Proving the ground-state spin of a seven-site cluster with 11 bonds as a site energy varies

The seven sites have one orbital each, and the 11 bonds are 1–2–3–4–5–6, 1–3, 1–5, 1–6, 3–7, 4–7 and 5–7. The Hamiltonian is H = −t Σ hᵢⱼ + U Σ nᵢ↑nᵢ↓, where hᵢⱼ = Σσ (c†ᵢσ cⱼσ + h.c.) hops along a bond. Here t = 1 and U = 8, so energies are in units of t.

Let H(λ) be this Hamiltonian with the energy of site 1 lowered by λ. E(S) is the finite model's lowest energy with eight electrons and total spin S. Which spin is lowest at each point of 2 ≤ λ ≤ 5?

Lower bounds are rounded down, intervals where the spin is proved are rounded inwards, and those that contain a crossing outwards. Percentages come from the printed intervals.

Values on a grid prove nothing in between, but each E is a minimum of functions linear in λ, and so is concave. It therefore lies above the chord through any two lower bounds, between their points, and below the straight line ⟨H(λ)⟩ of any one trial state, whose slope is that state's occupation of the shifted sites, with a minus sign. The lower bounds below come from verified Cholesky factorizations (the numbers of multiplets are 490 for S = 0 and 588 for S = 1; 0.7 s in all), and the lines from the lowest state at each point, rounded upwards.

λ | E(0) ≥ | line above E(0) | E(1) ≥ | line above E(1) | other spins ≥
2 | 0.7433 | 3.7057 − 1.4811λ | 0.8188 | 3.8928 − 1.5369λ | 1.3270
3 | −0.8315 | 4.1472 − 1.6595λ | −0.8106 | 4.3207 − 1.7103λ | −0.3129
3.4 | −1.5066 | 4.3216 − 1.7141λ | −1.5051 | 4.4794 − 1.7601λ | −1.0044
3.5 | −1.6786 | 4.3634 − 1.7262λ | −1.6816 | 4.5168 − 1.7709λ | −1.1798
4 | −2.5554 | 4.5591 − 1.7786λ | −2.5791 | 4.6886 − 1.8168λ | −2.0702
5 | −4.3730 | 4.8804 − 1.8506λ | −4.4295 | 4.9621 − 1.8782λ | −3.9034

The lines above E(1) from λ = 4 and 5 meet at λ ≈ 4.454397, at a height of −3.4041. The nearest rival chord, under E(0), is at −3.3813 there and clears both ends too, so S = 1 on that whole interval. Between λ = 3.4 and 3.5, the chord under E(1) minus the line 4.3216 − 1.7141λ above E(0) goes from 0.00124 to −0.00385, which gives S = 0 from 3.4 up to 3.424. Between λ = 3.5 and 3.4, the chord under E(0) minus the line 4.5168 − 1.7709λ above E(1) goes from 0.00275 to −0.00234, which gives S = 1 from 3.5 down to 3.446. The points were chosen one at a time, each near the middle of a long stretch that was still open. Using every interval's chords and the lines from its two ends, they decide this much:

point added | proved | share of the range left open
2 and 5 | S = 0 on (2, 2.28); S = 1 on (4.68, 5) | 80%
4 | S = 0 on (2, 2.34); S = 1 on (3.87, 5) | 51%
3 | S = 0 on (2, 3.18); S = 1 on (3.76, 5) | 19%
3.5 | S = 0 on (2, 3.29); S = 1 on (3.47, 5) | 6.0%
3.4 | S = 0 on (2, 3.424); S = 1 on (3.442, 5) | 0.60%

The singlet and the triplet cross somewhere in 3.424 ≤ λ ≤ 3.442. At λ = 3.4 their lines' slopes are −1.7141 and −1.7601, so raising λ favours the triplet.